Weighted clusters for the spin-1/2 Heisenberg model on the rhombus-decorated trellis lattice, J = (1, 1, 1)

Spins 1/2 sit on the infinite trellis lattice with every bond replaced by two paths of two bonds. Its 2D cell has twelve sites (A1, A2, B1 to B4, C1 to C4, D1, D2), and B1(1,0) is B1 shifted by (1,0) cells. Each cell's 20 bonds form three symmetry classes:
class 1, J₁ = 1: A1–B1, A1–B1(1,0), A1–B2, A1–B2(−1,0), A2–B3, A2–B3(1,0), A2–B4, A2–B4(1,0) (making one-dimensional strands)
class 2, J₂ = 1: A1–C1, A1–C2, A1–C3, A1–C4(1,0), A2–C1(−1,0), A2–C2, A2–C3, A2–C4 (making one-dimensional strands)
class 3, J₃ = 1: A1–D1(0,1), A1–D2(0,1), A2–D1, A2–D2 (making squares)
H = Σ J Sᵢ·Sⱼ counts each bond once, with ħ = 1. Bound the ground-state energy per site, e.

Bounds are rounded outwards (lower ones down, upper ones up), and a tiny safety margin can shift even round values. Gaps and percentages come from the printed numbers.

Let c₁, c₂, c₃ be the means of ⟨S·S⟩ over each class. Then e = (2/3)c₁ + (2/3)c₂ + (1/3)c₃. Adding angular momenta shows 4c₁ + 4c₂ + 2c₃ ≥ −3 on a ten-arm star. Multiplying by 1/6 gives e ≥ −0.5000.

Any state bounds e from above. These repeat a unit along the given cell vectors, perhaps with commuting or disjoint gates on top, so that interval arithmetic can evaluate them on the infinite lattice.
optimized unit | repeated by | e ≤
twelve unentangled spins | (1,0) (0,1) | −0.4166
twelve spins with 20 commuting gates exp(−iθSᶻSᶻ), one a bond, in local axes | (1,0) (0,1) | −0.4918
two 12-site clusters | (1,0) (1,−2) | −0.4644
two 12-site clusters joined by four 4-site gates | (1,0) (1,−2) | −0.4866

For Anderson's cluster bound, spread one cell's total couplings, 8 for c₁, 8 for c₂ and 4 for c₃, over the matching terms in a cluster, to make an operator W. Averaged over its symmetry copies, ⟨W⟩ = 12e in the ground state, so e ≥ λ/12 for its lowest eigenvalue λ. The weights can be tuned, and other terms added with weights that cancel over equivalent places, since neither changes that average. These are six of 50 clusters tried with tuned weights, each the best trade-off of bound and simplicity in its size range, except V, picked as a weaker contrast:
I, a class-3 bond with four of its ten neighbours: A1, D1(0,1), B2, B2(−1,0), C3, C4(1,0)
II, a class-3 bond with six of its ten neighbours: A1, D1(0,1), B2, B2(−1,0), C3, C4(1,0), B1, B1(1,0)
III, A1 with its ten neighbours: A1, D1(0,1), D2(0,1), C1, C2, C3, C4(1,0), B1, B2, B1(1,0), B2(−1,0)
IV, A1 with its ten neighbours and two further sites: A1, D1(0,1), D2(0,1), B1, B2, B1(1,0), B2(−1,0), A1(1,0), A1(−1,0), C1, C2, C3, C4(1,0)
V, D1 with its two neighbours and ten further sites: D1, A2, A1(0,−1), C3, C4, C3(0,−1), C4(1,−1), A1, A1(−1,0), A2(0,−1), A2(1,−1), B2(−1,0), B4(1,−1)
VI, A1 with its ten neighbours and five further sites: A1, D1(0,1), D2(0,1), A2(0,1), C1, C2, C3, C4(1,0), B1, B2, B1(1,0), B2(−1,0), B3(0,1), B4(0,1), B3(1,1), B4(1,1)

The table has certified lower bounds on e, with the number of free weights in brackets. The gap is from a row's best bound to the best trial state's energy, relative to that energy's magnitude, 0.4918.
cluster | sites | bonds by class | equal weights | tuned weights | added pair terms | added four-site terms | gap | seconds
I | 6 | 2+2+1 | −0.5834 | none free | none free | none free | 19% | <0.1
II | 8 | 4+2+1 | −0.5520 | −0.5520 (1) | −0.5520 (2) | −0.5520 (5) | 12% | 0.1
III | 11 | 4+4+2 | −0.5001 | none free | none free | none free | 1.7% | <0.1
IV | 13 | 8+4+2 | −0.5563 | −0.5001 (1) | none free | not run | 1.7% | 0.4
V | 13 | 4+8+2 | −0.7269 | −0.7220 (1) | none free | not run | 47% | 0.3
VI | 16 | 8+4+4 | −0.5230 | −0.5000 (2) | −0.4991 (8) | not run | 1.5% | 22
On VI, tuned weights close 74% of the gap from −0.5230 and added pair terms 2.9%. The 11 sites of III beat the 13 of V by 0.2219.

Number the sites of III from 1 to 11. Equal weights put 2 for c₁ on 1–8, 1–9, 1–10, 1–11; 2 for c₂ on 1–4, 1–5, 1–6, 1–7; 2 for c₃ on 1–2, 1–3. For total Sᶻ = 5/2, 7/2, 9/2, 11/2, W's lowest levels are −6.0000, −6.0000, −6.0000, 5.0000, and no other sector goes below the least of them. Interval Cholesky factorization proves W ≥ −6.0001, so e ≥ −0.5001.

The best lower bound is the table's entry for VI with added pair terms, whose certificate isn't printed. So −0.4991 ≤ e ≤ −0.4918, which is 0.0752 to 0.0825 below the unentangled state's −0.4166. Quantum Monte Carlo on 864 sites at temperature 1/40 gives an uncertified −0.4943 ± 0.0001, 66% of the way from the lower bound to the upper.
uncertified mean | optimum of cluster VI | best trial state | difference × coefficient in e
c₁ | −0.3009 | −0.2951 | 0.0039
c₂ | −0.3013 | −0.2951 | 0.0041
c₃ | −0.2929 | −0.2951 | −0.0007
The last column adds up to 0.0073, which is cluster VI's gap.

Reusing cluster III, without added terms, at other values of J₂ gives these bounds, beside its uncertified means:
J₂ | e ≥ | c₁ | c₂ | c₃
0.25 | −0.3669 | −0.33 | −0.22 | −0.33
0.5 | −0.4068 | −0.32 | −0.26 | −0.32
0.75 | −0.4516 | −0.31 | −0.28 | −0.31
1.25 | −0.5513 | −0.29 | −0.31 | −0.29
1.5 | −0.6047 | −0.28 | −0.33 | −0.28
2 | −0.7158 | −0.26 | −0.34 | −0.26
Used as a trial state at another J₂, the original ground state has energy e + ((2/3)c₂)(J₂ − 1), which can't be below that row's bound. Since e ≤ −0.4918, J₂ = 2 gives c₂ ≥ (−0.7158 + 0.4918)/(2/3) ≥ −0.336 and J₂ = 0.5 gives c₂ ≤ (−0.4068 + 0.4918)/(−1/3) ≤ −0.255.